Which solvable potential comes closest to a Cornell potential with a softened coupling for charmonium?

In the continuum in three dimensions, H = −0.625∇² + V(r), in GeV and GeV⁻¹, for two quarks of mass 1.6, with V(r) = −0.6(1 − e^(−4r))/r + 0.16r. With n radial nodes, bound the levels (n = 0, ℓ = 3), (n = 1, ℓ = 2), (n = 0, ℓ = 4) and (n = 3, ℓ = 0) by pointwise comparison with solvable potentials. Errors, in brackets, are relative to the kinetic energy.

Bounds are rounded outwards (lower ones down, upper ones up). Errors and the gap come from the printed numbers.

Let U be V plus the centrifugal term. If U − W ≥ c everywhere, min–max puts each level above c plus W's level, and U − W ≤ c puts it below. Each c is proved in interval arithmetic, for rounded parameters. Only some of the forms tried are listed. On each side the last is the best, leaving aside any that barely improves on a simpler one. Errors are measured from the middle of the node count's interval.

For n = 0, ℓ = 3, U = −0.6(1 − e^(−4r))/r + 0.16r + 7.5/r², and a validated node count gives 1.14814 < E < 1.14815, with a kinetic energy near 0.468.
- The Coulomb form, W = 0.625[s(s − 1)/r² − b/r], has the level 0.625[−b²/(2n + 2s)²]. With s = 4 and b = 6.77: W = 7.5/r² − 4.23125/r and U − W ≥ 1.5244, tightest at r ≈ 4.8. Adding 0.625[−(6.77/8)²] ≈ −0.4476 gives E ≥ 1.076 (15%).
- The Pöschl–Teller form, W = 0.625[α²s(s − 1)/sinh²(αr) − α²b(b + 1) sech²(αr)], has the level 0.625[−α²(b − s − 2n)²] if b > s + 2n. With α = 0.11, s = 3.6 and b = 15.4: W = 0.070785/sinh²(0.11r) − 1.909985 sech²(0.11r) and U − W ≥ 2.19843, tightest at r ≈ 3.7 and 6.3. Adding 0.625[−(0.11·11.8)²] ≈ −1.05300 gives E ≥ 1.1454 (0.59%).
- From below, the search found no gain from moving s away from 4 in the Coulomb form.
- The oscillator form, W = 0.625[s(s − 1)/r² + b²r²], has the level 0.625[b(4n + 2s + 1)]. With s = 4 and b = 0.168: W = 7.5/r² + 0.01764r² and U − W ≤ 0.2397, tightest at r ≈ 5.2. Adding 0.625[0.168·9] ≈ 0.9450 gives E ≤ 1.185 (7.9%).
- The trigonometric Rosen–Morse form, W = 0.625[s(s − 1)α²/sin²(αr) − bα cot(αr)], has the level 0.625[−b²/(2n + 2s)² + α²(n + s)²] inside a wall at π/α. With α = 0.2, s = 4.87 and b = 6.62: W = 0.4711725/sin²(0.2r) − 0.8275 cot(0.2r) and U − W ≤ 0.84796, tightest at r ≈ 3.5 and 6.2. Adding 0.625[0.974² − (6.62/9.74)²] ≈ 0.30420 gives E ≤ 1.1522 (0.87%).
- From above, the search found no gain from moving s away from 4 in the oscillator form.
The gap is 1.5%. This is how far the two best curves lie from U:
r | 2.6 | 3.7 | 5 | 6.4 | 8
probability inside r | 2% | 15% | 51% | 85% | 98%
Pöschl–Teller, below | 0.01600 | 0.00029 | 0.00130 | 0.00001 | 0.00955
trigonometric Rosen–Morse, above | 0.01643 | 0.00032 | 0.00206 | 0.00032 | 0.02152

For n = 1, ℓ = 2, U = −0.6(1 − e^(−4r))/r + 0.16r + 3.75/r², and a validated node count gives 1.28915 < E < 1.28916, with a kinetic energy near 0.518.
- Coulomb, with s = 3 and b = 6.76: W = 3.75/r² − 4.225/r and U − W ≥ 1.5231, tightest at r ≈ 4.8. Adding 0.625[−(6.76/8)²] ≈ −0.4463 gives E ≥ 1.076 (41%).
- Pöschl–Teller, with α = 0.12, s = 2.67 and b = 14.1: W = 0.0401301/sinh²(0.12r) − 1.91619 sech²(0.12r) and U − W ≥ 2.07973, tightest at r ≈ 2.3 and 7.1. Adding 0.625[−(0.12·9.43)²] ≈ −0.80032 gives E ≥ 1.2794 (1.9%).
- Oscillator, with s = 3 and b = 0.154: W = 3.75/r² + 0.0148225r² and U − W ≤ 0.3265, tightest at r ≈ 6.0. Adding 0.625[0.154·11] ≈ 1.0588 gives E ≤ 1.386 (19%).
- Trigonometric Rosen–Morse, with α = 0.21, s = 3.82 and b = 5.78: W = 0.296914275/sin²(0.21r) − 0.758625 cot(0.21r) and U − W ≤ 0.8879, tightest at r ≈ 2.5 and 7.1. Adding 0.625[1.0122² − (5.78/9.64)²] ≈ 0.4157 gives E ≤ 1.304 (2.9%).

For n = 0, ℓ = 4, U = −0.6(1 − e^(−4r))/r + 0.16r + 12.5/r², and a validated node count gives 1.35370 < E < 1.35371, with a kinetic energy near 0.524.
- Coulomb, with s = 5 and b = 8.9: W = 12.5/r² − 5.5625/r and U − W ≥ 1.7821, tightest at r ≈ 5.6. Adding 0.625[−(8.9/10)²] ≈ −0.4951 gives E ≥ 1.287 (13%).
- Pöschl–Teller, with α = 0.095, s = 4.58 and b = 19.1: W = 0.09248594375/sinh²(0.095r) − 2.16549234375 sech²(0.095r) and U − W ≥ 2.54093, tightest at r ≈ 4.3. Adding 0.625[−(0.095·14.52)²] ≈ −1.18922 gives E ≥ 1.3517 (0.38%).
- Oscillator, with s = 5 and b = 0.153: W = 12.5/r² + 0.014630625r² and U − W ≤ 0.3334, tightest at r ≈ 6.0. Adding 0.625[0.153·11] ≈ 1.0519 gives E ≤ 1.386 (6.2%).
- Trigonometric Rosen–Morse, with α = 0.17, s = 6.17 and b = 9.07: W = 0.57617388125/sin²(0.17r) − 0.9636875 cot(0.17r) and U − W ≤ 1.00668, tightest at r ≈ 4.4 and 7.1. Adding 0.625[1.0489² − (9.07/12.34)²] ≈ 0.34997 gives E ≤ 1.3567 (0.57%).

For n = 3, ℓ = 0, U = −0.6(1 − e^(−4r))/r + 0.16r, and a validated node count gives 1.5606 < E < 1.5607, with a kinetic energy near 0.616.
- Pöschl–Teller, with α = 0.16, s = 0.73 and b = 11.6: W = −0.0031536/sinh²(0.16r) − 2.33856 sech²(0.16r) and U − W ≥ 1.8291, tightest at r ≈ 8.0. Adding 0.625[−(0.16·4.87)²] ≈ −0.3795 gives E ≥ 1.449 (18%).
- Oscillator, with s = 1 and b = 0.135: W = 0.011390625r² and U − W ≤ 0.4793, tightest at r ≈ 7.5. Adding 0.625[0.135·15] ≈ 1.2656 gives E ≤ 1.745 (30%).
- Trigonometric Rosen–Morse, with α = 0.23, s = 1.79 and b = 3.81: W = 0.04675368125/sin²(0.23r) − 0.5476875 cot(0.23r) and U − W ≤ 1.0153, tightest at r ≈ 1.0 and 8.8. Adding 0.625[1.1017² − (3.81/9.58)²] ≈ 0.65973 gives E ≤ 1.676 (19%).

By these comparisons, the step from (n = 0, ℓ = 3) up to (n = 1, ℓ = 2) is between 0.127 and 0.159, which proves their order.